Bosons with frustrated hopping on the stacked kagome lattice at fixed chemical potential: moment bootstrap

Each site of the infinite stacked kagome lattice (kagome layers directly above one another) holds any number of bosons, n = b†b. A site has 4 in-plane bonds and 2 interlayer bonds.
H = Σ_in-plane (b_i†b_j + h.c.) + ½ Σ_interlayer (b_i†b_j + h.c.) + 4 Σ n_i(n_i − 1) − 4 Σ n_i.
Bound e, the lowest energy per site over all particle numbers.

Bounds and proved ranges are rounded outwards (lower ends down, upper ends up). Gaps come from the rounded bounds.

For a first lower bound, dropping (b_i + b_j)†(b_i + b_j) ≥ 0 from every bond leaves 4n(n − 1) − 9n on each site. For n = 0, 1, 2, … this convex function starts 0, −9, −10, −3, 12, so e ≥ −10.

Trial states give the upper bounds −4.92 from a mean-field product with ⟨n⟩ = 1.20 and |⟨b⟩| = 0.92; −4.97 from a product of clusters of 3 sites.

The bootstrap works with the moments of a large periodic lattice's ground state, which stays a ground state when averaged over the space group, complex conjugation and the global phase. Let 1 be a neighbour of site 0 across an in-plane bond and 2 be a neighbour across an interlayer bond, and average over the choices. Then
e = −4⟨n⟩ + 4⟨b†²b²⟩ + 4⟨b₀†b₁⟩ + ⟨b₀†b₂⟩.
Minimizing this under constraints that the ground state obeys gives a lower bound. For any operators O, the matrix ⟨O†O′⟩ is positive (positivity), and ⟨[H, O]⟩ = 0 (stationarity). As no O can lower the energy, the matrix G(O, O′) = ½⟨O†[H, O′] + O′†[H, O]⟩ is positive too (stability). For example,
G(b, b) = 4⟨n⟩ − 8⟨b†²b²⟩ − 4⟨b₀†b₁⟩ − ⟨b₀†b₂⟩
G(b†, b†) = −4 + 12⟨n⟩ + 8⟨b†²b²⟩ + 4⟨b₀†b₁⟩ + ⟨b₀†b₂⟩
G(n, n) = −4⟨b₀†b₁⟩ − ⟨b₀†b₂⟩
G(b², b²) = −16⟨b†³b³⟩ − 8⟨b₀†²b₀b₁⟩ − 2⟨b₀†²b₀b₂⟩
G(b†b², b†b²) = −4⟨b†²b²⟩ − 20⟨b†³b³⟩ − 8⟨b†⁴b⁴⟩ − 8⟨b₀†²b₀b₁⟩ − 2⟨b₀†²b₀b₂⟩ − 4⟨b₀†³b₀²b₁⟩ − ⟨b₀†³b₀²b₂⟩
G(b†², b†²) = 96⟨n⟩ + 96⟨b†²b²⟩ + 16⟨b†³b³⟩ + 16⟨b₀†b₁⟩ + 4⟨b₀†b₂⟩ + 8⟨b₀†²b₀b₁⟩ + 2⟨b₀†²b₀b₂⟩
G(b, b†b²) = −4⟨b†²b²⟩ − 8⟨b†³b³⟩ − 4⟨b₀†²b₀b₁⟩ − ⟨b₀†²b₀b₂⟩

The first rung is positivity for the operators 1, b₀², b₀³, and b, b† and n on site 0 and its 6 neighbours. Later rungs add stationarity and stability, which grow with the moments in use, and these groups of operators with their adjoints (not counting any that the first rung has):
hops (12 operators): b_i†b_j, n_j on bonds at site 0
far (36 operators): b within two steps
cubics (62 operators): b_i, n_i b_i, n_i b_j, b_i†b_j² on the hops' bonds
pairs (25 operators): b_i², b_i b_j there
quartics (37 operators): b_i†²b_i², b_i†²b_i b_j, n_i n_j there
integers: ⟨O†(n₀ − m)(n₀ − m − 1)O′⟩ is positive, for m = 0…3 and O of degree 2 or less
Each dual certificate is checked in interval arithmetic. Its residual is controlled by a priori bounds ⟨b†ᵏbᵏ⟩ ≤ 2.2, 2.4, 2.1, 2.4, … for k = 1, 2, …, which follow from G(bᵏ, bᵏ) ≥ 0.

Each row keeps the earlier constraints. Where there was a choice, the first column shows the gap that each candidate would leave, and the best was taken. Gaps to −4.97 are relative to the size of the best trial state's hopping energy, which is 2.55.
gap if added | added | moments | largest matrix | e ≥ | gap | seconds (other candidates excluded)
– | first rung | 15 | 8 | −7.57 | 102% | 0.03
– | stationarity and stability | 28 | 8 | −7.57 | 102% | 0.03
hops 35%, far 102%, cubics 49%, pairs 102%, quartics 73%, integers 80% | hops | 153 | 20 | −5.86 | 35% | 0.1
far 35%, cubics 29%, pairs 34%, quartics 23%, integers 35% | quartics | 372 | 57 | −5.55 | 23% | 0.3
far 23%, cubics 20%, pairs 23%, integers 22% | cubics | 1021 | 57 | −5.49 | 20% | 3
far 18%, pairs 20%, integers 20% | far | 1500 | 57 | −5.42 | 18% | 9
pairs 18%, integers 17% | integers | 1500 | 57 | −5.41 | 17% | 12
– | pairs | 1500 | 57 | −5.41 | 17% | 8
The last rung has 132 stationarity equations. Its gap is 36% without stability, 29%* without quartics, 25% without hops, 22% without cubics, 20% without far, 18% without integers, 18% without stationarity and still 17% without pairs. An asterisk means that the solver stalled short of the optimum, and the entry is the best that was certified with those constraints or some of them.

Some optimal moments of the first and last rungs follow. They are uncertified, and quantities at an optimum use their unrounded values. Extremizing a moment on the last rung, with the energy held below the best trial state's, proves a range for it. A dash marks a first-rung moment that isn't in e, or a range that wasn't calculated.
moment | first rung | last rung | proved range
⟨n⟩ | 1.37 | 1.22 | 0.98 to 1.41
⟨b†²b²⟩ | 0.52 | 0.59 | 0.14 to 0.91
⟨b₀†b₁⟩ | −0.69 | −0.50 | −0.59 to −0.27
⟨b₀†b₂⟩ | −1.375 | −0.858 | –
⟨n₀n₁⟩ | – | 1.462 | –
⟨b†³b³⟩ | – | 0.058 | –
At the last optimum, G(b, b†b²)² ≤ G(b, b) G(b†b², b†b²) reads 0.494² ≤ 3.06 × 1.43. The bounds leave open whether the density is exactly 1. In all, −5.41 ≤ e ≤ −4.97. Fitted to the last rung's moments, the operator A ≈ b₀ + 1.22n₀b₀ + 0.61 Σ_in-plane b_j + 0.19 Σ_interlayer b_j − 0.1n₀ Σ_in-plane b_j − 0.014n₀ Σ_interlayer b_j + 0.28 Σ_in-plane n_j b_j + 0.096 Σ_interlayer n_j b_j has ⟨A†A⟩ = 0.0034 before rounding, against 1.2 for its first term alone, so its square is a nearly tight constraint.

With stationarity, stability, hops, quartics and cubics added, at other chemical potentials:
coefficient of Σ n | e ≥ | trial state's e | ⟨n⟩
0 | −1.55 | −1.13 | 0.48 to 1.00
−2 | −3.29 | −2.81 | 0.72 to 1.20
−6 | −8.24 | −7.62 | 1.17 to 1.76
−8 | −11.49 | −10.81 | 1.43 to 2.01